Barta and Temple with polynomials for a quadratic-plus-quartic potential in a box

(a) A particle in the interval |x| < 1, with ψ = 0 on the boundary, has H = −d²/dx² + V with V = 20x² + 8x⁴ (ħ²/2m = 1). E₀ is its lowest energy. Enclose E₀.
(b) As in (a), with V = 20x² + 12x⁴.
(c) As in (a), with V = 20x² + 20x⁴.

Bounds are rounded outwards (lower ones down, upper ones up), the second level without V is rounded down, and energy variances are rounded up. Gaps and percentages come from the rounded numbers as printed.

(a) The ground state has no node, so work among even states. By symmetry all formulas are written for x > 0.

If ψ > 0 inside, Barta's inequality gives E₀ ≥ inf U, where U = Hψ/ψ.

For ψ = (1 − x²)(1 − 13x²/10 + 4x⁴/5) = 1 − 23x²/10 + 21x⁴/10 − 4x⁶/5, Hψ = 23/5 − 26x²/5 − 14x⁴ + 118x⁶/5 + 4x⁸/5 − 32x¹⁰/5, and
  (1 − x)(1 + x)(10 − 13x² + 8x⁴)(U − 23/5) = 269x²/5 − 1183x⁴/5 + 1364x⁶/5 + 8x⁸ − 64x¹⁰ = x²(x² − 1/2)²[(1 − x²)(120 + 64x²) + 1059/14] + (2601/70)x²(x² − 37/102)² ≥ 0
so E₀ ≥ 23/5 = 4.6.

Without V the second level of this sector is 9π²/4 > 22. As
  V = 20x² + 8x⁴ ≥ 0
H's second level is E₁ ≥ 22 = ρ. If E₁ ≥ ρ, then (H − E₀)(H − ρ) ≥ 0, so a state of mean energy η < ρ and variance σ² gives Temple's bounds η − σ²/(ρ − η) ≤ E₀ ≤ η.

For ψ = 1 − 4x²/3 + x⁴/3, (H − 5)ψ = −7/3 + 68x²/3 − 61x⁴/3 − 4x⁶ + 8x⁸/3. Averaging over the normalized measure, ⟨xⁿ⟩ = 1/(n + 1). Then
  ‖ψ‖² = ⟨1 − 8x²/3 + 22x⁴/9 − 8x⁶/9 + x⁸/9⟩ = 1 − 8/9 + 22/45 − 8/63 + 1/81 = 1376/2835
  (ψ, (H − 5)ψ) = ⟨−7/3 + 232x²/9 − 154x⁴/3 + 92x⁶/3 + 11x⁸/9 − 44x¹⁰/9 + 8x¹²/9⟩ = −7/3 + 232/27 − 154/15 + 92/21 + 11/81 − 4/9 + 8/117 = 4912/36855
  ‖(H − 5)ψ‖² = ⟨49/9 − 952x²/9 + 1826x⁴/3 − 8128x⁶/9 + 659x⁸/3 + 2552x¹⁰/9 − 832x¹²/9 − 64x¹⁴/3 + 64x¹⁶/9⟩ = 49/9 − 952/27 + 1826/15 − 8128/63 + 659/27 + 232/9 − 64/9 − 64/45 + 64/153 = 79888/16065
so η = 5 + (4912/36855)/(1376/2835) = 5897/1118 and σ² = (79888/16065)/(1376/2835) − (307/1118)² < 10.2. Thus E₀ ≥ 5897/1118 − 10.2/(22 − 5897/1118) > 4.66.

So 4.66 ≤ E₀ ≤ 5.28, a gap of 22% of the kinetic energy (2.88). Numerically (uncertified) E₀ ≈ 4.880. On the same scale the lower bounds 4.60 and 4.66 miss it by 9.7% and 7.6%, and the upper by 14%.

(b) For ψ = (1 − x²)(1 − 11x²/8 + x⁴) = 1 − 19x²/8 + 19x⁴/8 − x⁶, Hψ = 19/4 − 17x²/2 − 11x⁴/2 + 19x⁶ + 17x⁸/2 − 12x¹⁰, and
  (1 − x)(1 + x)(8 − 11x² + 8x⁴)(U − 71/15) = 2/15 + 329x²/15 − 2009x⁴/15 + 2848x⁶/15 + 68x⁸ − 96x¹⁰ = (x² − 1/3)²[x²(1 − x²)(92 + 96x²) + 556x²/5 + 49/45] + 1/81 + 11x²/135 ≥ 0
so E₀ ≥ 71/15 > 4.73.

As
  V = 20x² + 12x⁴ ≥ 0
H's second level is E₁ ≥ 22 = ρ.

For ψ = 1 − 3x²/2 + x⁴/2, (H − 5)ψ = −2 + 43x²/2 − 41x⁴/2 − 8x⁶ + 6x⁸. Averaging over the normalized measure, ⟨xⁿ⟩ = 1/(n + 1). Then
  ‖ψ‖² = ⟨1 − 3x² + 13x⁴/4 − 3x⁶/2 + x⁸/4⟩ = 1 − 1 + 13/20 − 3/14 + 1/36 = 146/315
  (ψ, (H − 5)ψ) = ⟨−2 + 49x²/2 − 215x⁴/4 + 67x⁶/2 + 31x⁸/4 − 13x¹⁰ + 3x¹²⟩ = −2 + 49/6 − 43/4 + 67/14 + 31/36 − 13/11 + 3/13 = 1013/9009
  ‖(H − 5)ψ‖² = ⟨4 − 86x² + 2177x⁴/4 − 1699x⁶/2 + 209x⁸/4 + 586x¹⁰ − 182x¹² − 96x¹⁴ + 36x¹⁶⟩ = 4 − 86/3 + 2177/20 − 1699/14 + 209/36 + 586/11 − 14 − 32/5 + 36/17 = 213361/58905
so η = 5 + (1013/9009)/(146/315) = 109455/20878 and σ² = (213361/58905)/(146/315) − (5065/20878)² < 7.76. Thus E₀ ≥ 109455/20878 − 7.76/(22 − 109455/20878) > 4.77.

So 4.77 ≤ E₀ ≤ 5.25, a gap of 16% of the kinetic energy (2.92). Numerically (uncertified) E₀ ≈ 4.969. On the same scale the lower bounds 4.73 and 4.77 miss it by 8.2% and 6.8%, and the upper by 9.6%.

(c) For ψ = (1 − x²)(1 − 22x²/15 + 29x⁴/30) = 1 − 37x²/15 + 73x⁴/30 − 29x⁶/30, Hψ = 74/15 − 46x²/5 − x⁴/3 − 2x⁶/3 + 88x⁸/3 − 58x¹⁰/3, and
  (1 − x)(1 + x)(30 − 44x² + 29x⁴)(U − 74/15) = 1336x²/15 − 5552x⁴/15 + 1846x⁶/15 + 880x⁸ − 580x¹⁰ = x²(x² − 2/5)²[(1 − x²)(164 + 580x²) + 1154/3] + 32x²/25 + 56x⁴/25 ≥ 0
so E₀ ≥ 74/15 > 4.93.

As
  V = 20x² + 20x⁴ ≥ 0
H's second level is E₁ ≥ 22 = ρ.

For ψ = 1 − 7x²/4 + 3x⁴/4, (H − 5)ψ = −3/2 + 79x²/4 − 75x⁴/4 − 20x⁶ + 15x⁸. Averaging over the normalized measure, ⟨xⁿ⟩ = 1/(n + 1). Then
  ‖ψ‖² = ⟨1 − 7x²/2 + 73x⁴/16 − 21x⁶/8 + 9x⁸/16⟩ = 1 − 7/6 + 73/80 − 3/8 + 1/16 = 13/30
  (ψ, (H − 5)ψ) = ⟨−3/2 + 179x²/8 − 871x⁴/16 + 221x⁶/8 + 575x⁸/16 − 165x¹⁰/4 + 45x¹²/4⟩ = −3/2 + 179/24 − 871/80 + 221/56 + 575/144 − 15/4 + 45/52 = 2059/16380
  ‖(H − 5)ψ‖² = ⟨9/4 − 237x²/4 + 7141x⁴/16 − 5445x⁶/8 − 7735x⁸/16 + 2685x¹⁰/2 − 325x¹²/2 − 600x¹⁴ + 225x¹⁶⟩ = 9/4 − 79/4 + 7141/80 − 5445/56 − 7735/144 + 2685/22 − 25/2 − 40 + 225/17 = 847249/235620
so η = 5 + (2059/16380)/(13/30) = 37549/7098 and σ² = (847249/235620)/(13/30) − (2059/7098)² < 8.22. Thus E₀ ≥ 37549/7098 − 8.22/(22 − 37549/7098) > 4.79.

So 4.93 ≤ E₀ ≤ 5.30, a gap of 12% of the kinetic energy (3.02). Numerically (uncertified) E₀ ≈ 5.136. On the same scale the lower bounds 4.93 and 4.79 miss it by 6.8% and 11%, and the upper by 5.4%.